Exactly solvable pieces for the mixed-spin (1/2, 1) Heisenberg model on the rhombus-decorated CdSO₄ net, J = (1, 1)

Spins 1/2 (A and C sites) and 1 (B sites) sit on the infinite CdSO₄ net with every bond replaced by two paths of two bonds. Its 3D cell has ten sites (A1, A2, B1 to B4, C1 to C4), and B1(−1,0,0) is B1 shifted by (−1,0,0) cells. Each cell's 16 bonds form two symmetry classes:
class 1, J₁ = 1: A1–B1, A1–B1(−1,0,0), A1–B4, A1–B4(1,0,0), A2–B2, A2–B2(0,−1,0), A2–B3, A2–B3(0,−1,0) (making one-dimensional strands)
class 2, J₂ = 1: A1–C1, A1–C2, A1–C3, A1–C4(0,0,1), A2–C1, A2–C2, A2–C3(0,0,−1), A2–C4 (making one-dimensional strands)
H = Σ J Sᵢ·Sⱼ counts each bond once, with ħ = 1. Bound the ground-state energy per site, e.

Decimal bounds are rounded outwards (lower ones down, upper ones up). Gaps and percentages come from the printed numbers.

Let cₖ be the mean of ⟨S·S⟩ over class k. The classes have 4/5 and 4/5 bonds per site, so e = (4/5)c₁ + (4/5)c₂. An operator inequality on a small piece, averaged over its symmetry copies, constrains c₁ and c₂ in any state. Minimizing e under such constraints gives a lower bound. A piece's sites are numbered as listed, and a sum of spins shares its letter with its quantum number.

Single bonds allow −1 ≤ c₁ ≤ 1/2 for spins 1/2 and 1 and −3/4 ≤ c₂ ≤ 1/4 for spins 1/2 and 1/2, so e ≥ −7/5, with the optimum c = (−1, −3/4).

Stars.
(a) On the eight-arm star {A1, C1, C2, C3, C4(0,0,1), B1, B4, B1(−1,0,0), B4(1,0,0)}, K = S₂+…+S₉ and T = S₁+K give S₁·K = (1/2)T(T+1) − (1/2)K(K+1) − 3/8, with minimum −7/2 at (K, T) = (6, 11/2) (next −3 at (5, 9/2), then −5/2 at (4, 7/2)). Its bonds 1–6, 1–7, 1–8, 1–9 (class 1) and 1–2, 1–3, 1–4, 1–5 (class 2) give 4c₁ + 4c₂ ≥ −7/2, which the last optimum's −7 violates.
By (a), e = (1/5)(4c₁ + 4c₂) ≥ −7/10, now at c = (−1/2, −3/8).

Complete multipartite pieces.
(b) On the square {A1, A2, C1, C2} (opposite corners first), K = S₁+S₂, L = S₃+S₄ and T = K+L give K·L = (1/2)T(T+1) − (1/2)L(L+1) − (1/2)K(K+1), with minimum −2 at (K, L, T) = (1, 1, 0) (next −1 at (1, 1, 1)). Its four bonds of class 2 give 4c₂ ≥ −2, which the last optimum's −3/2 satisfies.
They gain nothing, as c = (−1/2, −3/8) still satisfies both inequalities kept for these pieces. The other is 4c₁ ≥ −3, from equal weights on the square {A1, A1(1,0,0), B1, B4(1,0,0)} (opposite corners first).

Trial states give upper bounds.
Put B1, B2, B3, B4, C1, C2, C3 and C4 down and A1 and A2 up in every cell. Then 8 of 8 and 8 of 8 bonds are antiparallel, so c = (−1/2, −1/4) and e ≤ −3/5 = −0.6.
On each antiparallel bond, with i up and j down, now apply exp(−2iθ SˣᵢSʸⱼ), and write s = sin θ, u = cos θ. These gates commute, and a partner of spin S shortens a site's mean spin by u^(2S). Summing 2S over a site's partners gives m = 12 (A1, A2) and 2 (B1, B2, B3, B4, C1, C2, C3, C4). With g = uᵐ⁻¹, a gated bond's ⟨S·S⟩ is multiplied by gᵢgⱼ + s(gᵢ + gⱼ):
  c₁ = −(1/2)u¹² − (1/2)su − (1/2)su¹¹
  c₂ = −(1/4)u¹² − (1/4)su − (1/4)su¹¹
At s = 0.15, c ≈ (−0.5765, −0.2883) and e ≤ −0.6918.

Each row keeps the pieces above it, except in the last column. Gaps run from the exact fractions above to the −0.6918 of the gated state, relative to its magnitude.
pieces added | inequalities kept for these pieces (the strongest for each left side) | e ≥ | gap | e ≥ from these and single bonds
single bonds | 4 | −1.4000 | 102% | −1.4000
stars | 7 | −0.7000 | 1.2% | −0.7000
complete multipartite pieces | 2 | −0.7000 | 1.2% | −1.0000
The last column also rests on:
  for complete multipartite pieces, e = (1/5)(4c₂) + (1/5)(4c₁) ≥ −2/5 − 3/5 = −1
Of the inequalities kept in all rows together, six aren't printed above, as no bound in the table needs them.

So −0.7000 ≤ e ≤ −0.6918. With e ≤ −0.6918, single bonds and the lettered inequalities force c₁ ≤ −0.364; −0.500 ≤ c₂ ≤ 0.136.

Varying J₂ alone also uses:
  4c₁ ≥ −5/2, from equal weights on the four-arm star {A1, B1, B4, B1(−1,0,0), B4(1,0,0)}
  4c₂ ≥ −3/2, from equal weights on the four-arm star {A1, C1, C2, C3, C4(0,0,1)}
The bound is then a broken line:
J₂ | optimal c | e ≥
0 to 1 | (−5/8, −1/4) | −1/2 − (1/5)J₂
1 to 2 | (−1/2, −3/8) | −2/5 − (3/10)J₂